Bottom of the lowest band, from local energies, in a tetragonal lattice with space group P4₂/nnm

A particle in the infinite continuum has H = −∇² + V, where

V = −3 C₁ − 8 C₂
C₁ = sin x sin z − sin y sin z
C₂ = cos x cos y cos z

The coordinates are the phases bᵢ·r of the cell's reciprocal basis, so ∇² = ∂x² + ∂y² + 1.5∂z², with energies in units of ħ²b₁²/2m. Reciprocal vectors G = (h, j, l) have integer entries, and |G|² = h² + j² + 1.5l². Bound the least energy E₀, which is measured from V's mean.

Bounds are rounded outwards (lower ones down, upper ones up). Percentages come from the printed numbers.

Term by term V ≥ −(3×2 + 8×1) = −14, and subdividing the cell proves V ≥ v = −8.01. To improve on E₀ ≥ −8.01, write H = (∇ + ∇S)†·(∇ + ∇S) + ε, with S real and periodic. Here ε = V + ∇²S − |∇S|² is the local energy of exp(−S). The first term is nonnegative and annihilates exp(−S), so min ε ≤ E₀ ≤ max ε (Barta).

Build S from C₁ and C₂. Each symmetrized wave C below has −∇²C = tC, so its coefficient in ∇Cᵢ·∇Cⱼ is that in CᵢCⱼ times (tᵢ + tⱼ − t)/2.

wave | t | size at most
C₁ | 2.5 | 2
C₂ | 3.5 | 1
C₃ = sin x sin y | 2 | 1
C₄ = cos 2x + cos 2y | 4 | 2
C₅ = cos 2z | 6 | 1
C₆ = cos 2x cos 2y | 8 | 1
C₇ = sin x sin y cos 2z | 8 | 1
C₈ = cos 2x cos 2z + cos 2y cos 2z | 10 | 2
C₉ = sin 2x cos y sin 2z − cos x sin 2y sin 2z | 11 | 2
C₁₀ = cos 2x cos 2y cos 2z | 14 | 1

C₁² = 1/2 − C₃ − (1/4) C₄ − (1/2) C₅ + C₇ + (1/4) C₈, so |∇C₁|² = 5/4 − (3/2) C₃ − (1/8) C₄ + (1/4) C₅ − (3/2) C₇ − (5/8) C₈
C₁C₂ = (1/4) C₉, so ∇C₁·∇C₂ = −(5/8) C₉
C₂² = 1/8 + (1/8) C₄ + (1/8) C₅ + (1/8) C₆ + (1/8) C₈ + (1/8) C₁₀, so |∇C₂|² = 7/16 + (3/16) C₄ + (1/16) C₅ − (1/16) C₆ − (3/16) C₈ − (7/16) C₁₀

For S = s₁C₁ + s₂C₂, ε has mean −1.25 s₁² − 0.4375 s₂², and its terms include C₁ times −3 − 2.5 s₁ and C₂ times −8 − 3.5 s₂.

The coefficients −1.2 and −16/7 would make ∇²S cancel V. Tuned for a term-by-term estimate, S = −0.27 C₁ − 0.81 C₂ gives
ε = −0.37816875 − 2.325 C₁ − 5.165 C₂ + 0.10935 C₃ − 0.11390625 C₄ − 0.05923125 C₅ + 0.04100625 C₆ + 0.10935 C₇ + 0.16858125 C₈ + 0.273375 C₉ + 0.28704375 C₁₀.
The waves add up to at most 11.533 in size, so E₀ ≥ −11.92, which is no better than v.

Tuned for the true minimum, S = −0.42 C₁ − 1.3 C₂ gives
ε = −0.959875 − 1.95 C₁ − 3.45 C₂ + 0.2646 C₃ − 0.294825 C₄ − 0.149725 C₅ + 0.105625 C₆ + 0.2646 C₇ + 0.427125 C₈ + 0.6825 C₉ + 0.739375 C₁₀.
At (π/2, 3π/2, π/2), ε ≈ −3.90, and subdivision proves −3.95 ≤ ε ≤ 4.0 everywhere.

Since min ε is concave in S, it can be maximized numerically, and then proved by subdivision. The listed waves join S in order of their terms' sizes in the last ε above. The shortfall is measured from the upper end of −2.8746 ≤ E₀ ≤ −2.8745, which Ritz's method and a Schur complement give in 682 fully symmetric functions (the ground state is positive, so it has that symmetry).

waves in S | rounded coefficients of C₁, C₂ | E₀ ≥ | relative shortfall | time
C₁ and C₂ | −0.42, −1.2 | −3.93 | 37% | 0.1 s
+ C₈, C₉ | −0.64, −1.5 | −3.56 | 24% | 4.0 s
+ C₃, C₄, C₁₀ | −0.60, −1.6 | −3.21 | 12% | 0.7 s
+ C₅, C₆, C₇ | −0.63, −1.6 | −3.14 | 9.2% | 0.9 s
+ 10 more from the previous row's ε | −0.71, −1.8 | −2.98 | 3.7% | 0.8 s
+ 20 more from the previous row's ε | −0.75, −1.9 | −2.924 | 1.7% | 2.0 s

Second-order perturbation theory gives −3²×(1/2)/2.5 − 8²×(1/8)/3.5 ≈ −4.086, which is provably too low, by about 42% of |E₀|.

Scale V by λ, and compare the first row's bound and relative shortfall with those of the Schur complement on the 4 functions of least t, which lowers λV among the rest to a floor proved afresh for each λ. Barta's bounds use the unrounded coefficients.

λ | E₀ at most | floor of λV | rounded coefficients in S | Barta | Schur
0.25 | −0.2470 | −2.01 | −0.21, −0.47 | −0.497 (101%) | −0.2497 (1.1%)
1 | −2.8745 | −8.01 | −0.42, −1.2 | −3.93 (37%) | −5.59 (94%)
4 | −20.1 | −32.1 | −0.76, −2.8 | −22.5 (12%) | −35.5 (77%)
16 | −103.6 | −129 | −1.4, −6.0 | −107.5 (3.8%) | −158 (53%)

Barta's bound is the higher only at λ = 1, 4 and 16.